Weighted clusters for the spin-1 Heisenberg model on a four-coordinated cubic net, J = (1, 0.8)

Spins 1 sit on an infinite four-coordinated cubic net. Its 3D cell has twelve sites (A1 to A12), and A11(1,0,0) is A11 shifted by (1,0,0) cells. Each cell's 24 bonds form two symmetry classes:
class 1, J₁ = 1: A1–A3, A1–A4, A2–A6, A2–A7, A3–A4, A5–A8, A5–A9, A6–A7, A8–A9, A10–A11(1,0,0), A10–A12(1,0,0), A11–A12 (making triangles)
class 2, J₂ = 0.8: A1–A2, A1–A5, A2–A11, A3–A7(1,0,1), A3–A10, A4–A9(0,−1,1), A4–A12(0,−1,0), A5–A11, A6–A9(0,−1,0), A6–A12(0,−1,−1), A7–A8(−1,0,0), A8–A10(0,0,−1) (making squares)
H = Σ J Sᵢ·Sⱼ counts each bond once, with ħ = 1. Bound the ground-state energy per site, e.

Bounds are rounded outwards (lower ones down, upper ones up), and a tiny safety margin can shift even round values. Unless stated otherwise, gaps and percentages come from the printed numbers.

Let c₁, c₂ be the means of ⟨S·S⟩ over each class. Then e = c₁ + 0.8 c₂. Adding angular momenta shows 2c₁ + 2c₂ ≥ −5 on a four-arm star (A1, A2, A3, A4, A5) and 3c₁ ≥ −3 on a triangle (A1, A3, A4). Multiplying by 0.4 and 1/15 and summing gives e ≥ −2.2000.

Any state bounds e from above. These repeat a unit along the given cell vectors, perhaps with commuting or disjoint gates on top, so that interval arithmetic can evaluate them on the infinite lattice.
optimized unit | repeated by | e ≤
24 unentangled spins | (1,1,0) (1,0,1) (0,1,1) | −1.3 + 10⁻⁶
24 spins with 48 commuting gates exp(−iθSᶻSᶻ), one a bond, in local axes | (1,1,0) (1,0,1) (0,1,1) | −1.5314
two 9-site and one 6-site cluster | (1,1,0) (1,0,1) (0,1,1) | −1.4473
two 9-site and one 6-site cluster joined by six 3-site and three 2-site gates | (1,1,0) (1,0,1) (0,1,1) | −1.5318

For Anderson's cluster bound, spread one cell's total couplings, 12 for c₁ and 9.6 for c₂, over the matching terms in a cluster, to make an operator W. Averaged over its symmetry copies, ⟨W⟩ = 12e in the ground state, so e ≥ λ/12 for its lowest eigenvalue λ. The weights can be tuned, and other terms added with weights that cancel over equivalent places, since neither changes that average. These are five of 36 clusters tried with tuned weights, each the best trade-off of bound and simplicity in its size range, except IV, picked as a weaker contrast:
I, A1 with its four neighbours: A1, A3, A4, A2, A5
II, A1 with its four neighbours and one further site: A1, A2, A5, A11, A3, A4
III, A1 with its four neighbours and three further sites: A1, A2, A5, A11, A3, A4, A12, A10(−1,0,0)
IV, an octagon: A1, A3, A10, A11(1,0,0), A2(1,0,0), A7(1,0,0), A8, A5
V, A1 with its four neighbours and five further sites: A1, A2, A5, A11, A3, A4, A10, A12(0,−1,0), A12, A10(−1,0,0)

The table has certified lower bounds on e, with the number of free weights in brackets. The gap is from a row's best bound to the best trial state's energy, relative to that energy's magnitude, 1.5318.
cluster | sites | bonds by class | equal weights | tuned weights | added pair terms | added four-site terms | gap | seconds
I | 5 | 3+2 | −1.8667 | −1.8001 (1) | −1.7578 (2) | none free | 15% | 0.2
II | 6 | 3+4 | −1.9037 | −1.8001 (2) | −1.7576 (6) | none free | 15% | 0.3
III | 8 | 6+4 | −1.8667 | −1.7771 (1) | −1.7228 (4) | none free | 12% | 0.5
IV | 8 | 4+4 | −2.5610 | none free | none free | none free | 67% | 0.1
V | 10 | 6+6 | −1.8680 | −1.7652 (5) | −1.7126 (24) | not run | 12% | 30
On V, tuned weights close 31% of the gap from −1.8680 and added pair terms 16%. The 6 sites of II beat the 8 of IV by 0.8034.

Number the sites of III from 1 to 8. Each row's terms share its weight evenly.
for | terms | equal weight | mean in a ground state of that W | tuned weight
c₁ | 1–5, 1–6, 4–7, 4–8 | 8 | 0.000 | 9.59
c₁ | 5–6, 7–8 | 4 | −2.000 | 2.41
c₂ | 1–2, 1–3, 2–4, 3–4 | 9.6 | −1.500 | 9.6
Equal weights let c₁ be −2.000 on 5–6 but 0.000 on the equivalent 1–5. Tuning gives these two terms the weights 1.2 and 2.4, and both means become −0.756 in a mixture of the tuned W's lowest states. For total Sᶻ = 2, 3, 4, 5, 6, W's lowest levels are −21.3343, −21.3343, −21.3343, −13.0661, −3.2921, and no other sector goes below the least of them. With these rounded weights, interval Cholesky factorization proves W ≥ −21.3344, so e ≥ −1.7779. The table's −1.7771 comes from a separate certificate, with the weights tuned to seven decimals.

That optimum still tells apart operators that the lattice makes equivalent. Added terms equalize the sets (a) and (b) in turn, each the best of up to four tried, using two of the three further free weights.
set | added terms | mean just before its turn | weight
(a) | (S·S)² on 1–5, 1–6, 4–7, 4–8 | 1.565 | 0.73
(a) | (S·S)² on 5–6, 7–8 | 1.000 | −0.73
(b) | S·S on 1–4 | 0.879 | −2.54
(b) | S·S on 2–3 | 1.000 | 2.54
The three earlier weights are now 9.84, 2.16, 9.6. With this rounding, W ≥ −20.6822, so e ≥ −1.7236, a gain of 0.0543. With unrounded weights, the two steps bring 68% and 32% of the gain. The table's −1.7228 comes from a separate certificate, with all four free weights tuned to seven decimals.

The best lower bound is the table's entry for V with added pair terms, whose certificate isn't printed. So −1.7126 ≤ e ≤ −1.5318, which is 0.2318 to 0.4126 below the unentangled state's −1.3. Diagonalizing 12 sites with periods (1,0,0) (0,1,0) (0,0,1) gives an uncertified −1.5123, which the upper bound rules out for the infinite lattice.
uncertified mean | optimum of cluster V | best trial state | difference × coefficient in e
c₁ | −0.6732 | −0.6323 | 0.0409
c₂ | −1.2992 | −1.1244 | 0.1398
The last column adds up to 0.1807, which differs from cluster V's gap of 0.1808 owing to rounding.

Retuning cluster III, without added terms, at other values of J₂ gives these bounds, beside its uncertified means:
J₂ | e ≥ | c₁ | c₂
0.2 | −1.0939 | −0.93 | −0.83
0.4 | −1.2933 | −0.85 | −1.11
0.6 | −1.5272 | −0.80 | −1.22
1 | −2.0366 | −0.72 | −1.32
1.2 | −2.3026 | −0.69 | −1.34
1.6 | −2.8476 | −0.64 | −1.38
Used as a trial state at another J₂, the original ground state has energy e + (c₂)(J₂ − 0.8), which can't be below that row's bound. Since e ≤ −1.5318, J₂ = 1.6 gives c₂ ≥ (−2.8476 + 1.5318)/0.8 ≥ −1.645 and J₂ = 0.2 gives c₂ ≤ (−1.0939 + 1.5318)/(−0.6) ≤ −0.729.